A strict-correlation bound on the ground state of four electrons hopping on 8 sites of a triangular lattice

A finite lattice model has four spin-polarized electrons, at most one per site. Along two unit vectors at 60°, the sites are A (2,0), B (3,0), C (1,1), D (2,1), E (0,2), F (1,2), G (2,2), H (1,3):

    A B
   C D
  E F G
     H

The Coulomb pair energy 120/r is rounded to w = 120, 69, 60, 45 at squared distances r² = 1, 3, 4, 7. A trap 12r² around D gives the rounded site energies v = A 12, B 12, C 12, D 0, E 36, F 12, G 12, H 36. With n_i counting the particles on site i, the Hamiltonian is Ĥ = T + Σ v_i n_i + W, where W is the total repulsion and T hops with amplitude −t = −20 along the bonds AB, AC, AD, BD, CD, CE, CF, DF, DG, EF, FG, FH, GH. E₀ is its lowest eigenvalue.

Bounds are rounded outwards (lower ones down, upper ones up). Gaps come from the printed numbers.

The pair energies are
    B   C   D   E   F   G   H
A 120 120 120  60  69  60  45
B      69 120  45  60  69  45
C         120 120 120  69  60
D              69 120 120  69
E                 120  60  69
F                     120 120
G                         120

Upper bounds. Without hopping, the best configuration (list of occupied sites) is ABEH, with repulsion 120 + 60 + 45 + 45 + 45 + 69 = 384 and site energy 96, so E₀ ≤ 480. A trial vector from diagonalizing 70 states gives E₀ ≤ 413.19, with ⟨n⟩ = A 0.57, B 0.98, C 0.29, D 0.19, E 0.87, F 0.14, G 0.37, H 0.58 (rounding makes them total 3.99). Gaps are relative to the 66.81 that hopping gains.

Lower bounds. For any potential u, Ĥ = (T + Σ (v_i + u_i) n_i) + (W − Σ u_i n_i). The first part describes free fermions, and is at least the sum of its lowest filled levels, which are rounded down here. The second is classical, and is at least its minimum over the 70 configurations.
1. Take u = 0. The filled levels sum to −61.61 − 16.81 − 0.13 + 26.49 = −52.06. The classical minimum is 384, at ABEH. So E₀ ≥ 331.94 (gap 122%).
2. Take u = −v, which leaves bare hopping. The filled levels sum to −72.16 − 32.37 − 19.20 + 10.10 = −113.63. The classical minimum is 384 + 96 = 480, at ABEH. So E₀ ≥ 366.37 (gap 70%).
3. Take the mean field of the trial occupations, Σ_{j≠i} w_ij ⟨n_j⟩, rounded and shifted: u = (80, 5, 135, 177, 0, 169, 78, 16). The filled levels sum to 7.39 + 26.73 + 39.52 + 84.87 = 158.51. The classical minimum is 558 − 462 = 96, at ACFG. So E₀ ≥ 254.51 (gap 238%).
4. Maximize over u, which is Kohn–Sham theory with the strictly correlated functional, and round: u = (31, 16, 49, 64, 0, 72, 30, 0). The filled levels sum to −17.23 + 9.49 + 22.48 + 48.06 = 62.80. The classical minimum is 414 − 77 = 337, at ABEG (tied with ABEH, ADEH, BCEG, BCFH, BCGH and BDEH). So E₀ ≥ 399.80 (gap 20%).

Before u is rounded, mixtures of the free ground states and of the classical minima share one density, A 0.45, B 0.91, C 0.35, D 0.29, E 0.80, F 0.19, G 0.45, H 0.55 (uncertified; rounding makes them total 3.99). The determinant of the filled levels is itself a trial state, with energy at most 420.7. The gap of 13.39 has two sources: the trial vector lies 4.45 above step 4's sum of levels and 8.94 above its classical minimum. Eight of the vector's likeliest configurations are
configuration | repulsion W | Σu | W − Σu above its minimum | probability
ABEH | 120 + 60 + 45 + 45 + 45 + 69 = 384 | 47 | 0 | 0.244
ABEG | 120 + 60 + 60 + 45 + 69 + 60 = 414 | 77 | 0 | 0.180
BCEH | 69 + 45 + 45 + 120 + 60 + 69 = 408 | 65 | 6 | 0.110
BDEH | 120 + 45 + 45 + 69 + 69 + 69 = 417 | 80 | 0 | 0.109
BCEG | 69 + 45 + 69 + 120 + 69 + 60 = 432 | 95 | 0 | 0.084
ABEF | 120 + 60 + 69 + 45 + 60 + 120 = 474 | 119 | 18 | 0.037
BDEG | 120 + 45 + 69 + 69 + 120 + 60 = 483 | 110 | 36 | 0.035
ABFH | 120 + 69 + 45 + 60 + 45 + 120 = 459 | 119 | 3 | 0.028

Changing the hopping, with u optimized anew and each gap relative to that hopping's gain:
t | E₀ ≥, with u = 0 | E₀ ≥, best u | E₀ ≤ | gap
2 | 413.9 | 478.416 | 478.675 | 20%
8 | 390.8 | 459.10 | 463.72 | 28%
20 | 331.9 | 399.80 | 413.19 | 20%
80 | −2.3 | 66.94 | 94.49 | 7.1%
200 | −682.5 | −612.22 | −578.69 | 3.2%